Casimir bounds for spins 1/2 on a hexagonal antiprism

All 12 sites have spin s = 1/2. H = Σ J Sᵢ·Sⱼ over 24 bonds:
J = 1 on the path 1–2–…–12, 1–6, 1–7, 1–8, 2–8, 2–9, 3–9, 3–10, 4–10, 4–11, 5–11, 5–12, 6–12, 7–12
Bound E₀, the lowest of its 4096 energies, by splitting H into solvable pieces.

Bounds are rounded outwards (lower ones down, upper ones up). Gaps, the slack and its shares come from the printed numbers.

If H is a sum of pieces, E₀ is at least the sum of their lowest eigenvalues. S(A) sums the spins on the sites A, so S(A)² = Σ s(s+1) + 2Σ Sᵢ·Sⱼ. Two such spins of sizes a and b, coupled to c (written a ⊗ b → c), have S(A)·S(B) = [c(c+1) − a(a+1) − b(b+1)]/2. Images are under the 24 symmetries generated by (1 2)(3 6)(4 5)(7 9)(10 12), (1 6 5 4 3 2)(7 12 11 10 9 8) and (1 7 6 12 5 11 4 10 3 9 2 8).

Minimizing each bond, E₀ ≥ −24×(1/2)×(1/2 + 1) = −18. That would need S₁·S(2,6,7,8) = −4×0.75 = −3, below its minimum −1.5.

A star is a site with some of its neighbours. A linear program shares the couplings among stars:
  0.5 S₁·S(2,6,7,8) ≥ −0.5×(1/2)×(2 + 1) = −0.75 [12 images]
Pairs in several pieces get their full J: 2×0.5 = 1 on 1–2, 1–7 (and pairs equivalent by symmetry). So E₀ ≥ −12×0.75 = −9. No weights do better: ⟨Sᵢ·Sⱼ⟩ = −0.5 on 1–2, 1–6, 2–3, 3–4, 4–5, 5–6, 7–8, 7–12, 8–9, 9–10, 10–11, 11–12; −0.25 on 1–7, 1–8, 2–8, 2–9, 3–9, 3–10, 4–10, 4–11, 5–11, 5–12, 6–7, 6–12 obeys all such inequalities at this energy. But it makes S(1,2,8)² = 2.25 + 2×(−0.5 − 2×0.25) = 0.25, below its minimum 0.75.

Adding triangles:
  0.25 S₁·S(2,6) ≥ −0.25×(1/2)×(1 + 1) = −0.25 [12 images]
  0.25 S(1,2,8)² ≥ 0.25×(1/2)×(3/2) = 0.1875 [12 images]
Pairs in several pieces get their full J: 0.5 + 2×0.25 = 1 on 1–2; 2×0.5 = 1 on 1–7 (and pairs equivalent by symmetry). Subtract the squares' s(s+1) terms, 9×0.75 = 6.75. So E₀ ≥ −12×0.25 + 12×0.1875 − 6.75 = −7.5. Bicliques such as S(1,7)·S(6,8) gain nothing.

S(A)², S(B)² and S(A)·S(B) commute, so mixed pieces are solvable too, bonded or not:
  −0.036 S₁·S(3,7,8,9,12) + 0.006 S(3,7,8,9,12)² is least at 1/2 ⊗ 3/2 → 2: −0.036×0.75 + 0.006×3.75 = −0.0045 [24 images]
  −0.024 S(1,2,8)·S(3,4,10) + 0.018 S(1,2,8)² + 0.018 S(3,4,10)² is least at 1/2 ⊗ 1/2 → 1: −0.024×0.25 + 0.018×0.75 + 0.018×0.75 = 0.021 [12 images]
  0.39 S₁·S(2,6,7,8) + 0.049 S(2,6,7,8)² is least at 1/2 ⊗ 1 → 1/2: 0.39×(−1) + 0.049×2 = −0.292 [12 images]
  0.002 S₁·S₂ ≥ −0.002×(1/2)×(1/2 + 1) = −0.0015 [12 images]
  −0.002 S₁·S₃ ≥ −0.002×(1/2)×(1/2) = −0.0005 [12 images]
  −0.028 S₁·S₉ ≥ −0.028×(1/2)×(1/2) = −0.007 [12 images]
Pairs in several pieces get their full J: 2×0.39 + 0.098 + 2×0.036 + 6×0.012 + 0.002 − 0.024 = 1 on 1–2; 0.098 + 4×0.012 − 0.002 − 3×0.024 − 2×0.036 = 0 on 1–3; 4×0.012 − 2×0.024 = 0 on 1–4, 1–10; 2×0.39 + 2×0.098 + 4×0.036 + 2×0.012 − 4×0.036 = 1 on 1–7; 2×0.098 + 2×0.012 − 2×0.024 − 0.028 − 4×0.036 = 0 on 1–9 (and pairs equivalent by symmetry). Subtract the squares' s(s+1) terms, 4.368×0.75 = 3.276. So E₀ ≥ −24×0.0045 + 12×0.021 − 12×0.292 − 12×0.0015 − 12×0.0005 − 12×0.007 − 3.276 = −6.744.

Any state's mean energy bounds E₀ from above. A collinear state with 2, 4, 6, 7, 9, 11 down frustrates 1–8, 2–9, 3–10, 4–11, 5–12, 6–7 and gives −18×0.25 + 6×0.25 = −3. In a coupled state Sᵢ acts as gᵢS(A) (projection theorem), with g = 1 at first. Joining A to B adds the energy K times the product S(A)·S(B), where K = Σ J gᵢgⱼ over the bonds between them:
  Align S(1,12) to 1: g = 1/2.
  Align S(2,7) to 1: g = 1/2.
  Align S(4,9) to 1: g = 1/2.
  Align S(5,10) to 1: g = 1/2.
  S(5,10) with S₁₁, 1 ⊗ 1/2 → 1/2: product (0.75 − 2 − 0.75)/2 = −1, K = 2×1×(1/2) = 1, energy −1; g scales by (2 − 1)/0.75 = 4/3 and −1/3.
  S(2,7) with S₈, 1 ⊗ 1/2 → 1/2: product (0.75 − 2 − 0.75)/2 = −1, K = 2×1×(1/2) = 1, energy −1; g scales by (2 − 1)/0.75 = 4/3 and −1/3.
  S₃ with S(5,10,11), 1/2 ⊗ 1/2 → 1: product (2 − 0.75 − 0.75)/2 = 0.25, K = 1×(2/3) = 2/3, energy 1/6; g scales by 1/2 and 1/2.
  S(2,7,8) with S₆, 1/2 ⊗ 1/2 → 1: product (2 − 0.75 − 0.75)/2 = 0.25, K = 1×(2/3) = 2/3, energy 1/6; g scales by 1/2 and 1/2.
  S(1,12) with S(2,6,7,8), 1 ⊗ 1 → 0: product (0 − 2 − 2)/2 = −2, K = 3×1×(1/3)×(1/2) + 2×1×(1/2)×(1/2) + 1×(−1/6)×(1/2) = 11/12, energy −11/6.
  S(3,5,10,11) with S(4,9), 1 ⊗ 1 → 0: product (0 − 2 − 2)/2 = −2, K = 2×1×(1/2)×(1/2) + 3×1×(1/3)×(1/2) + 1×(−1/6)×(1/2) = 11/12, energy −11/6.
So E₀ ≤ −2×1 + 2×1/6 − 2×11/6 = −16/3, with S = 0.

method | certified E₀ | relative gap to −5.8961
24 bonds | ≥ −18.0000 | 205%
+ 132 stars | ≥ −9.0000 | 53%
+ 12 triangles | ≥ −7.5000 | 27%
+ 12 bicliques | ≥ −7.5000 | 27%
84 pieces as above | ≥ −6.7440 | 14%
best mixed pieces found on pairs, ≤ 6 connected sites, stars or bicliques (<0.1 s) | ≥ −6.7116 | 14%
SDP, ⟨O†O⟩ ≥ 0 for O linear in the spins (6 moments, <0.1 s) | ≥ −9.0001 | 53%
SDP, O quadratic (90 moments, 0.1 s) | ≥ −6.0566 | 2.7%
collinear | ≤ −3.0000 | 49%
coupled | ≤ −5.3333 | 9.5%
diagonalization (blocks ≤ 297, <0.1 s) | −5.8962 to −5.8961 | 0

Uncertified ⟨Sᵢ·Sⱼ⟩, averaged over images, in the ground state (coupled state in brackets): −0.417 (−0.278) on 1–2, −0.074 (−0.167) on 1–7. The last split's slack, −5.8961 + 6.744 = 0.8479, divides among its pieces by how far their means in that state (from unrounded correlations) exceed their minima:
piece | mean | minimum | share with images
0.39 S₁·S(2,6,7,8) + 0.049 S(2,6,7,8)² | −0.2652 | −0.292 | 38%
−0.024 S(1,2,8)·S(3,4,10) + 0.018 S(1,2,8)² + 0.018 S(3,4,10)² | 0.0407 | 0.021 | 28%
−0.036 S₁·S(3,7,8,9,12) + 0.006 S(3,7,8,9,12)² | 0.0044 | −0.0045 | 25%
−0.028 S₁·S₉ | −0.0014 | −0.007 | 8%
0.002 S₁·S₂ | −0.0008 | −0.0015 | 1%
−0.002 S₁·S₃ | −0.0003 | −0.0005 | <0.5%

Diagonalization finds S = 0 for the ground state. It puts other total spins, led by 1, above −5.2227, so at least 0.6734 higher.